Extended Bose–Hubbard model on the simple orthorhombic lattice at fixed chemical potential: moment bootstrap

Each site of the infinite simple orthorhombic lattice holds any number of bosons, n = b†b. A site has 2 a-axis bonds, 2 b-axis bonds and 2 c-axis bonds.
H = −Σ_a-axis (b_i†b_j + h.c.) − ¼ Σ_b-axis (b_i†b_j + h.c.) − ¼ Σ_c-axis (b_i†b_j + h.c.) + 3 Σ_a-axis n_i n_j + ¾ Σ_b-axis n_i n_j + ¾ Σ_c-axis n_i n_j + 6 Σ n_i(n_i − 1) − 18 Σ n_i.
Bound e, the lowest energy per site over all particle numbers.

Bounds and proved ranges are rounded outwards (lower ends down, upper ends up). Gaps come from the rounded bounds.

For a first lower bound, dropping (b_i − b_j)†(b_i − b_j) ≥ 0 and n_i n_j ≥ 0 from every bond leaves 6n(n − 1) − 21n on each site. For n = 0, 1, 2, … this convex function starts 0, −21, −30, −27, −12, so e ≥ −30.

Trial states give the upper bounds −14.14 from a mean-field product with ⟨n⟩ = 1.18 and |⟨b⟩| = 0.81; −14.36 from a product of clusters of 4 sites.

The bootstrap works with the moments of a large periodic lattice's ground state, which stays a ground state when averaged over the space group, complex conjugation and the global phase. Let 1 be a neighbour of site 0 across an a-axis bond, 2 be a neighbour across a b-axis bond and 3 be a neighbour across a c-axis bond, and average over the choices. Then
e = −18⟨n⟩ + 6⟨b†²b²⟩ − 2⟨b₀†b₁⟩ − ½⟨b₀†b₂⟩ − ½⟨b₀†b₃⟩ + 3⟨n₀n₁⟩ + ¾⟨n₀n₂⟩ + ¾⟨n₀n₃⟩.
Minimizing this under constraints that the ground state obeys gives a lower bound. For any operators O, the matrix ⟨O†O′⟩ is positive (positivity), and ⟨[H, O]⟩ = 0 (stationarity). As no O can lower the energy, the matrix G(O, O′) = ½⟨O†[H, O′] + O′†[H, O]⟩ is positive too (stability). For example,
G(b, b) = 18⟨n⟩ − 12⟨b†²b²⟩ + 2⟨b₀†b₁⟩ + ½⟨b₀†b₂⟩ + ½⟨b₀†b₃⟩ − 6⟨n₀n₁⟩ − (3/2)⟨n₀n₂⟩ − (3/2)⟨n₀n₃⟩
G(b†, b†) = −18 + 15⟨n⟩ + 12⟨b†²b²⟩ − 2⟨b₀†b₁⟩ − ½⟨b₀†b₂⟩ − ½⟨b₀†b₃⟩ + 6⟨n₀n₁⟩ + (3/2)⟨n₀n₂⟩ + (3/2)⟨n₀n₃⟩
G(n, n) = 2⟨b₀†b₁⟩ + ½⟨b₀†b₂⟩ + ½⟨b₀†b₃⟩
G(b², b²) = 24⟨b†²b²⟩ − 24⟨b†³b³⟩ + 4⟨b₀†²b₀b₁⟩ + ⟨b₀†²b₀b₂⟩ + ⟨b₀†²b₀b₃⟩ − 12⟨b₀†²b₁†b₀²b₁⟩ − 3⟨b₀†²b₂†b₀²b₂⟩ − 3⟨b₀†²b₃†b₀²b₃⟩
G(b†b², b†b²) = 6⟨b†²b²⟩ − 18⟨b†³b³⟩ − 12⟨b†⁴b⁴⟩ + 4⟨b₀†²b₀b₁⟩ + ⟨b₀†²b₀b₂⟩ + ⟨b₀†²b₀b₃⟩ − 6⟨b₀†²b₁†b₀²b₁⟩ − (3/2)⟨b₀†²b₂†b₀²b₂⟩ − (3/2)⟨b₀†²b₃†b₀²b₃⟩ + 2⟨b₀†³b₀²b₁⟩ + ½⟨b₀†³b₀²b₂⟩ + ½⟨b₀†³b₀²b₃⟩ − 6⟨b₀†³b₁†b₀³b₁⟩ − (3/2)⟨b₀†³b₂†b₀³b₂⟩ − (3/2)⟨b₀†³b₃†b₀³b₃⟩
G(b†², b†²) = −48 + 84⟨n⟩ + 120⟨b†²b²⟩ + 24⟨b†³b³⟩ − 8⟨b₀†b₁⟩ − 2⟨b₀†b₂⟩ − 2⟨b₀†b₃⟩ + 48⟨n₀n₁⟩ + 12⟨n₀n₂⟩ + 12⟨n₀n₃⟩ − 4⟨b₀†²b₀b₁⟩ − ⟨b₀†²b₀b₂⟩ − ⟨b₀†²b₀b₃⟩ + 12⟨b₀†²b₁†b₀²b₁⟩ + 3⟨b₀†²b₂†b₀²b₂⟩ + 3⟨b₀†²b₃†b₀²b₃⟩
G(b, b†b²) = 6⟨b†²b²⟩ − 12⟨b†³b³⟩ + 2⟨b₀†²b₀b₁⟩ + ½⟨b₀†²b₀b₂⟩ + ½⟨b₀†²b₀b₃⟩ − 6⟨b₀†²b₁†b₀²b₁⟩ − (3/2)⟨b₀†²b₂†b₀²b₂⟩ − (3/2)⟨b₀†²b₃†b₀²b₃⟩

The first rung is positivity for the operators 1, b₀², b₀³, and b, b† and n on site 0 and its 6 neighbours. Later rungs add stationarity and stability, which grow with the moments in use, and these groups of operators with their adjoints (not counting any that the first rung has):
hops (12 operators): b_i†b_j, n_j on bonds at site 0
far (36 operators): b within two steps
cubics (62 operators): b_i, n_i b_i, n_i b_j, b_i†b_j² on the hops' bonds
pairs (25 operators): b_i², b_i b_j there
quartics (37 operators): b_i†²b_i², b_i†²b_i b_j, n_i n_j there
integers: ⟨O†(n₀ − m)(n₀ − m − 1)O′⟩ is positive, for m = 0…3 and O of degree 2 or less
Each dual certificate is checked in interval arithmetic. Its residual is controlled by a priori bounds ⟨b†ᵏbᵏ⟩ ≤ 2.8, 4.9, 6.4, 5.7, … for k = 1, 2, …, which follow from G(bᵏ, bᵏ) ≥ 0.

Each row keeps the earlier constraints. Where there was a choice, the first column shows the gap that each candidate would leave, and the best was taken. Gaps to −14.36 are relative to the size of the best trial state's hopping energy, which is 2.19.
gap if added | added | moments | largest matrix | e ≥ | gap | seconds (other candidates excluded)
– | first rung | 21 | 8 | −17.36 | 137% | 0.02
– | stationarity and stability | 73 | 8 | −17.36 | 137% | 0.02
hops 38%, far 137%, cubics 79%, pairs 137%, quartics 118%, integers 124% | hops | 359 | 20 | −15.20 | 38% | 0.2
far 38%, cubics 32%, pairs 33%, quartics 26%, integers 38% | quartics | 775 | 57 | −14.94 | 26% | 0.8
far 26%, cubics 25%, pairs 26%, integers 26% | cubics | 2457 | 57 | −14.90 | 25% | 17
far 20%, pairs 25%, integers 24% | far | 3761 | 57 | −14.80 | 20% | 44
pairs 20%, integers 20% | integers | 3761 | 57 | −14.79 | 20% | 38
– | pairs | 3761 | 57 | −14.79 | 20% | 48
The last rung has 193 stationarity equations. Its gap is 33% without stability, 31% without hops, 27% without quartics, 25% without cubics, 23% without far and still 20% without any one of integers, pairs or stationarity.

Some optimal moments of the first and last rungs follow. They are uncertified, and quantities at an optimum use their unrounded values. Extremizing a moment on the last rung, with the energy held below the best trial state's, proves a range for it. A dash marks a first-rung moment that isn't in e, or a range that wasn't calculated.
moment | first rung | last rung | proved range
⟨n⟩ | 1.29 | 1.21 | 1.04 to 1.37
⟨b†²b²⟩ | 0.37 | 0.56 | 0.20 to 0.94
⟨b₀†b₁⟩ | 1.29 | 0.87 | 0.45 to 1.08
⟨b₀†b₂⟩ | 1.286 | 0.672 | –
⟨b₀†b₃⟩ | 1.286 | 0.672 | –
⟨n₀n₁⟩ | 1.653 | 1.336 | –
⟨b†³b³⟩ | – | 0.049 | –
At the last optimum, G(b, b†b²)² ≤ G(b, b) G(b†b², b†b²) reads 0.159² ≤ 5.31 × 1.55. The density is strictly between 1 and 2, which excludes a Mott insulator of integer filling. In all, −14.79 ≤ e ≤ −14.36.

With stationarity, stability, hops, quartics and cubics added, at other chemical potentials:
coefficient of Σ n | e ≥ | trial state's e | ⟨n⟩
−12 | −8.47 | −7.98 | 0.75 to 1.11
−15 | −11.48 | −10.99 | 0.89 to 1.25
−21 | −18.79 | −18.17 | 1.16 to 1.55
−24 | −23.11 | −22.44 | 1.31 to 1.69